A one-dimensional cluster A₃BC with contact forces

The real line holds three bosons A of mass 4, one particle B of mass 1 and one particle C of mass 1. H = Σpᵢ²/2mᵢ + Σgᵢⱼδ(xᵢ − xⱼ) over ten pairs (ħ = 1), where g(AA) = −2, g(AB) = −3, g(AC) = −1 and g(BC) = −2. Is A₃BC stable, and where is the bottom E of its spectrum?

Decimal bounds, including those on the margin of stability, are rounded outwards (lower ones down, upper ones up). Percentages come from the printed bounds.

A pair of reduced mass μ has the cusp exp(−κ|x|), with κ = −μg: κ(AA) = 2 × 2 = 4, κ(AB) = 3 × 4/5 = 12/5, κ(AC) = 1 × 4/5 = 4/5 and κ(BC) = 2 × 1/2 = 1. So A₂ is bound at −½ × 4 × 2 = −4, AB is bound at −½ × 12/5 × 3 = −18/5, AC is bound at −½ × 4/5 × 1 = −2/5 and BC is bound at −½ × 1 × 2 = −1.

Hall–Post: the internal kinetic energy is the sum of the pairs' relative ones with weights (mᵢ + mⱼ)/14, and each weight divides that pair's energy. That gives E ≥ −3 × 4/(4/7) − 3 × (18/5)/(5/14) − 3 × (2/5)/(5/14) − 1/(1/7) = −308/5 = −61.6000.

Barta: E is at least the least Hψ/ψ of any positive ψ. The product ψ of the ten cusps cancels every δ, and decays in each gap at the rate a = Σκ of the pairs spanning it. With vᵢ = −∂ᵢ ln ψ/mᵢ, the ten orderings up to reflection have
ordering | a | v | Hψ/ψ = −Σ½mv² | probability
AAABC | 56/5, 72/5, 48/5, 17/5 | −14/5, −4/5, 6/5, 31/5, 17/5 | −1121/25 | 0.1962
AAACB | 56/5, 72/5, 48/5, 41/5 | −14/5, −4/5, 6/5, 7/5, 41/5 | −1361/25 | 0.0814
AABAC | 56/5, 72/5, 13, 17/5 | −14/5, −4/5, 7/5, 12/5, 17/5 | −881/25 | 0.1449
AABCA | 56/5, 72/5, 13, 56/5 | −14/5, −4/5, 7/5, 9/5, 14/5 | −881/25 | 0.0440
AACAB | 56/5, 72/5, 73/5, 41/5 | −14/5, −4/5, −1/5, 8/5, 41/5 | −1393/25 | 0.0535
AACBA | 56/5, 72/5, 73/5, 56/5 | −14/5, −4/5, −1/5, 17/5, 14/5 | −961/25 | 0.0392
ABAAC | 56/5, 73/5, 13, 17/5 | −14/5, −17/5, 2/5, 12/5, 17/5 | −977/25 | 0.1429
ABACA | 56/5, 73/5, 13, 56/5 | −14/5, −17/5, 2/5, 9/5, 14/5 | −977/25 | 0.0434
ACAAB | 56/5, 13, 73/5, 41/5 | −14/5, −9/5, −2/5, 8/5, 41/5 | −1409/25 | 0.0593
BAAAC | 41/5, 73/5, 13, 17/5 | −41/5, −8/5, 2/5, 12/5, 17/5 | −1409/25 | 0.1952
The least value, in ACAAB and BAAAC, proves E ≥ −1409/25 = −56.3600. The probabilities go as 1/Πa, and averaging with their unrounded values gives E ≤ −45.9975.

The v need not be a gradient. Squaring ∂ᵢ + mᵢvᵢ proves E ≥ −max Σ½mv² whenever the separation speeds of two neighbours, before and after their exchange, add up to at least −2g: 4 for AA, 6 for AB, 2 for AC and 4 for BC. The optimum rounds to this, with v reversed and negated in mirror images.
ordering | v | Σ½mv²
AAABC | −2.84, −0.84, 1.16, 5.96, 4.19 | 46.77245
AAACB | −2.73, −0.73, 1.27, 1.5, 7.27 | 46.74885
AABAC | −3.11, −1.11, 1.62, 2.82, 3.92 | 46.7086
AABCA | −3.12, −1.12, 1.64, 2.33, 3.23 | 46.90265
AACAB | −2.73, −0.73, −0.07, 1.7, 7.06 | 46.67585
AACBA | −2.98, −0.98, −0.55, 2.76, 3.4 | 46.76165
ABAAC | −3.36, −2.71, 0.56, 2.56, 3.66 | 46.68345
ABACA | −3.34, −2.72, 0.52, 2.09, 2.99 | 46.61545
ACAAB | −2.7, −1.67, −0.33, 1.67, 7.05 | 46.6213
BAAAC | −7.04, −1.69, 0.31, 2.31, 3.28 | 46.7366
In BAAAC, for instance, BA has 5.35 + 0.65 = 6 with ABAAC, AA has 2 × 2 = 4 and AC has 0.97 + 1.03 = 2 with BAACA. Hence E ≥ −46.90265.

For an upper bound, let the rate in a gap depend freely on the two groups that it separates: a = 11.8 for A–A₂BC, 7.3 for B–A₃C, 3.7 for C–A₃B, 14.9 for A₂–ABC, 14.7 for AB–A₂C, 13.5 for AC–A₂B and 9.5 for BC–A₃.
ordering | probability, rounded to sum to 1 | v | Σ½mv² | contacts Σga
AAABC | 0.1848 | −2.95, −0.775, 1.35, 5.8, 3.7 | 45.92 | −23.6 − 29.8 − 28.5 − 7.4 = −89.3
AAACB | 0.0936 | −2.95, −0.775, 1.35, 2.2, 7.3 | 51.32 | −23.6 − 29.8 − 9.5 − 14.6 = −77.5
AABAC | 0.1300 | −2.95, −0.775, 1.4, 2.45, 3.7 | 38.44 | −23.6 − 44.7 − 40.5 − 3.7 = −112.5
AABCA | 0.0408 | −2.95, −0.775, 1.4, 1.7, 2.95 | 38.44 | −23.6 − 44.7 − 27 − 11.8 = −107.1
AACAB | 0.0605 | −2.95, −0.775, 0.2, 1.85, 7.3 | 52.12 | −23.6 − 14.9 − 14.7 − 21.9 = −75.1
AACBA | 0.0374 | −2.95, −0.775, 0.2, 2.9, 2.95 | 40.24 | −23.6 − 14.9 − 29.4 − 35.4 = −103.3
ABAAC | 0.1318 | −2.95, −2.9, 0.3, 2.45, 3.7 | 40.64 | −35.4 − 44.1 − 27 − 3.7 = −110.2
ABACA | 0.0413 | −2.95, −2.9, 0.3, 1.7, 2.95 | 40.64 | −35.4 − 44.1 − 13.5 − 11.8 = −104.8
ACAAB | 0.0668 | −2.95, −1.7, −0.3, 1.85, 7.3 | 52.52 | −11.8 − 13.5 − 29.4 − 21.9 = −76.6
BAAAC | 0.2130 | −7.3, −1.85, 0.3, 2.45, 3.7 | 52.52 | −21.9 − 29.4 − 27 − 3.7 = −82
The unrounded entries give E ≤ −46.3515, and sums of 3, 8 and 24 such functions, with identical particles told apart and then symmetrized, give −46.3871, −46.4355 and −46.4587 (2.3 s).

Against E ≤ −46.4587, relative gaps are 33% for Hall–Post, 21% for Barta and 0.57% for the unrounded v, whose bound is −46.7244 (20 ms). Uncertified, the optimum's multipliers (and the trial state) give probability 0.236 (0.222) to BAAAC, 0.178 (0.182) to AAABC and 0.123 (0.131) to ABAAC, the trial state's three likeliest orderings, while ⟨δ⟩ is 6.36 (6.44) for AA, 4.68 (4.58) for AB, 2.67 (2.70) for AC and 2.58 (2.49) for BC.

The same bound on the fragments gives thresholds of at least −39.0356 for C + A₃B, at least −20.1028 for A + A₂BC, at least −19.2594 for B + A₃C, −17 for BC + A₃, at least −15.7067 for AC + A₂B, at least −10.1819 for A₂ + ABC and at least −9.0866 for AB + A₂C. So A₃BC is stable, by at least 7.4231, or about 16% of |E|.